The zero-point energy of springs on an infinite sawtooth chain

Each site has a position x and a momentum p = −i∂/∂x. H is the sum of h over all shifts of the site numbers by multiples of 2. Enclose the ground-state energy per cell, e₀, for
  (a) 2h = p₁² + p₂² + 3x₁² + x₂² + 2(x₁ − x₂)² + 2(x₁ − x₃)² + (x₂ − x₃)²
  (b) 2h = p₁² + p₂² + 3x₁² + x₂² + 2(x₁ − x₂)² + 2(x₁ − x₃)² + 4(x₂ − x₃)²
  (c) 2h = p₁² + p₂² + 3x₁² + 3x₂² + 2(x₁ − x₂)² + 4(x₁ − x₃)² + 3(x₂ − x₃)²

Bounds are rounded outwards (lower ones down, upper ones up), and the rounded matrix W has its diagonal lowered where the proof needs it. Percentages come from the rounded numbers as printed.

(a) The potential is xᵀKx/2, with K = {K₁₁ = 10, K₁₂ = −2, K₁₃ = −2, K₂₂ = 4, K₂₃ = −1}, symmetric and periodic, with traces taken per cell. Dropping the springs gives e₀ ≥ 1/2 + √3/2 ≥ 1.3660, and a product of Gaussians gives e₀ ≤ ½Σ√Kᵢᵢ = 1 + √10/2 ≤ 2.5812. The exact answer is ½ tr √K, so let W be a rounded, symmetric √K. With A = ∇ + Wx and R = K − W², 2H = A†·A + ΣWᵢᵢ + xᵀRx. If R is diagonally dominant then R ⪰ 0, and ½ tr W is a lower bound. The energy of the state exp(−xᵀWx/2) exceeds that by ¼ tr(RW⁻¹), which is at most (tr R)/(4w) if W ⪰ w > 0.

Take W = {W₁₁ = 2.8, W₁₂ = −0.4, W₁₃ = −0.3, W₂₂ = 1.7, W₂₃ = −0.2}.
Then R = {R₁₁ = 1.78, R₁₂ = −0.26, R₁₃ = −0.4, R₁₄ = −0.12, R₁₅ = −0.09, R₂₂ = 0.91, R₂₃ = −0.22, R₂₄ = −0.08, R₂₅ = −0.06}, whose diagonal dominates by 0.14, 0.09. So e₀ ≥ 2.25. Gershgorin's discs give w = 1.1, and e₀ ≤ 2.25 + 2.69/(4·1.1) = 1259/440 ≤ 2.8614, which does not improve on the earlier upper bound.

Take W = {W₁₁ = 3.02, W₁₂ = −0.42, W₁₃ = −0.34, W₁₄ = −0.04, W₁₅ = −0.02, W₂₂ = 1.86, W₂₃ = −0.24, W₂₄ = −0.02, W₂₅ = −0.02}.
Then R = {R₁₁ = 0.4116, R₁₂ = −0.0516, R₁₃ = −0.0824, R₁₄ = 0.0392, R₁₅ = −0.0128, R₁₆ = −0.0228, R₁₇ = −0.0144, R₁₈ = −0.0008, R₁₉ = −0.0004, R₂₂ = 0.3036, R₂₃ = 0.012, R₂₄ = −0.048, R₂₅ = 0.0028, R₂₆ = −0.0184, R₂₇ = −0.012, R₂₈ = −0.0008, R₂₉ = −0.0004}, whose diagonal dominates by 0.05, 0.0276. So e₀ ≥ 2.44. Gershgorin's discs give w = 1.1, and e₀ ≤ 2.44 + 0.7152/(4·1.1) = 7157/2750 ≤ 2.6026, which does not improve on the earlier upper bound.

Hence 2.44 ≤ e₀ ≤ 2.5812, a gap of 12% of the upper bound on what the springs add (2.5812 − 1.366 = 1.2152). Numerically (uncertified) e₀ ≈ 2.5143, so the lower bound has 53% of the slack.

(b) Now K = {K₁₁ = 13, K₁₂ = −2, K₁₃ = −2, K₂₂ = 7, K₂₃ = −4}. Without springs, e₀ ≥ 1/2 + √3/2 ≥ 1.3660, and a product of Gaussians gives e₀ ≤ ½Σ√Kᵢᵢ = √7/2 + √13/2 ≤ 3.1257.

Keeping only the diagonal and the bonds, take W = {W₁₁ = 3.2, W₁₂ = −0.4, W₁₃ = −0.3, W₂₂ = 2.2, W₂₃ = −0.7}.
Then R = {R₁₁ = 1.93, R₁₂ = −0.05, R₁₃ = −0.36, R₁₄ = −0.12, R₁₅ = −0.09, R₂₂ = 1.51, R₂₃ = −0.34, R₂₄ = −0.28, R₂₅ = −0.21}, whose diagonal dominates by 0.31, 0.23. So e₀ ≥ 2.7. Gershgorin's discs give w = 1.1, and e₀ ≤ 2.7 + 3.44/(4·1.1) = 383/110 ≤ 3.4819, which does not improve on the earlier upper bound.

Take W = {W₁₁ = 3.35, W₁₂ = −0.4, W₁₃ = −0.35, W₁₄ = −0.05, W₂₂ = 2.35, W₂₃ = −0.7, W₂₄ = −0.05, W₂₅ = −0.05}.
Then R = {R₁₁ = 0.8775, R₁₂ = −0.02, R₁₃ = 0.01, R₁₄ = 0.125, R₁₅ = −0.1775, R₁₆ = −0.02, R₁₇ = −0.0025, R₂₂ = 0.8175, R₂₃ = −0.19, R₂₄ = −0.1, R₂₅ = 0.005, R₂₆ = −0.0575, R₂₇ = −0.02, R₂₈ = −0.0025}, whose diagonal dominates by 0.1175, 0.1175. So e₀ ≥ 2.85. Gershgorin's discs give w = 1.05, and e₀ ≤ 2.85 + 1.695/(4·1.05) = 911/280 ≤ 3.2536, which does not improve on the earlier upper bound.

Hence 2.85 ≤ e₀ ≤ 3.1257, a gap of 16% of the upper bound on what the springs add (3.1257 − 1.366 = 1.7597). Numerically e₀ ≈ 3.0037, so the lower bound has 56% of the slack.

(c) Now K = {K₁₁ = 16, K₁₂ = −2, K₁₃ = −4, K₂₂ = 8, K₂₃ = −3}. Without springs, e₀ ≥ √3 ≥ 1.7320, and a product of Gaussians gives e₀ ≤ ½Σ√Kᵢᵢ = 2 + √2 ≤ 3.4143.

Take W = {W₁₁ = 3.5, W₁₂ = −0.3, W₁₃ = −0.5, W₂₂ = 2.5, W₂₃ = −0.5}.
Then R = {R₁₁ = 2.91, R₁₂ = −0.45, R₁₃ = −0.65, R₁₄ = −0.15, R₁₅ = −0.25, R₂₂ = 1.41, R₂₃ = −0.15, R₂₄ = −0.15, R₂₅ = −0.25}, whose diagonal dominates by 0.11, 0.11. So e₀ ≥ 3. Gershgorin's discs give w = 1.7, and e₀ ≤ 3 + 4.32/(4·1.7) = 309/85 ≤ 3.6353, which does not improve on the earlier upper bound.

Take W = {W₁₁ = 3.76, W₁₂ = −0.34, W₁₃ = −0.54, W₁₄ = −0.04, W₁₅ = −0.04, W₂₂ = 2.66, W₂₃ = −0.48, W₂₄ = −0.04, W₂₅ = −0.04}.
Then R = {R₁₁ = 0.9268, R₁₂ = −0.1204, R₁₃ = −0.1784, R₁₄ = 0.0404, R₁₅ = −0.0236, R₁₆ = −0.0368, R₁₇ = −0.0448, R₁₈ = −0.0016, R₁₉ = −0.0016, R₂₂ = 0.572, R₂₃ = −0.1404, R₂₄ = 0.0168, R₂₅ = −0.0352, R₂₆ = −0.0344, R₂₇ = −0.0424, R₂₈ = −0.0016, R₂₉ = −0.0016}, whose diagonal dominates by 0.0112, 0.0476. So e₀ ≥ 3.21. Gershgorin's discs give w = 1.68, and e₀ ≤ 3.21 + 1.4988/(4·1.68) = 769/224 ≤ 3.4331, which does not improve on the earlier upper bound.

Hence 3.21 ≤ e₀ ≤ 3.4143, a gap of 12% of the upper bound on what the springs add (3.4143 − 1.732 = 1.6823). Numerically e₀ ≈ 3.3202, so the lower bound has 54% of the slack.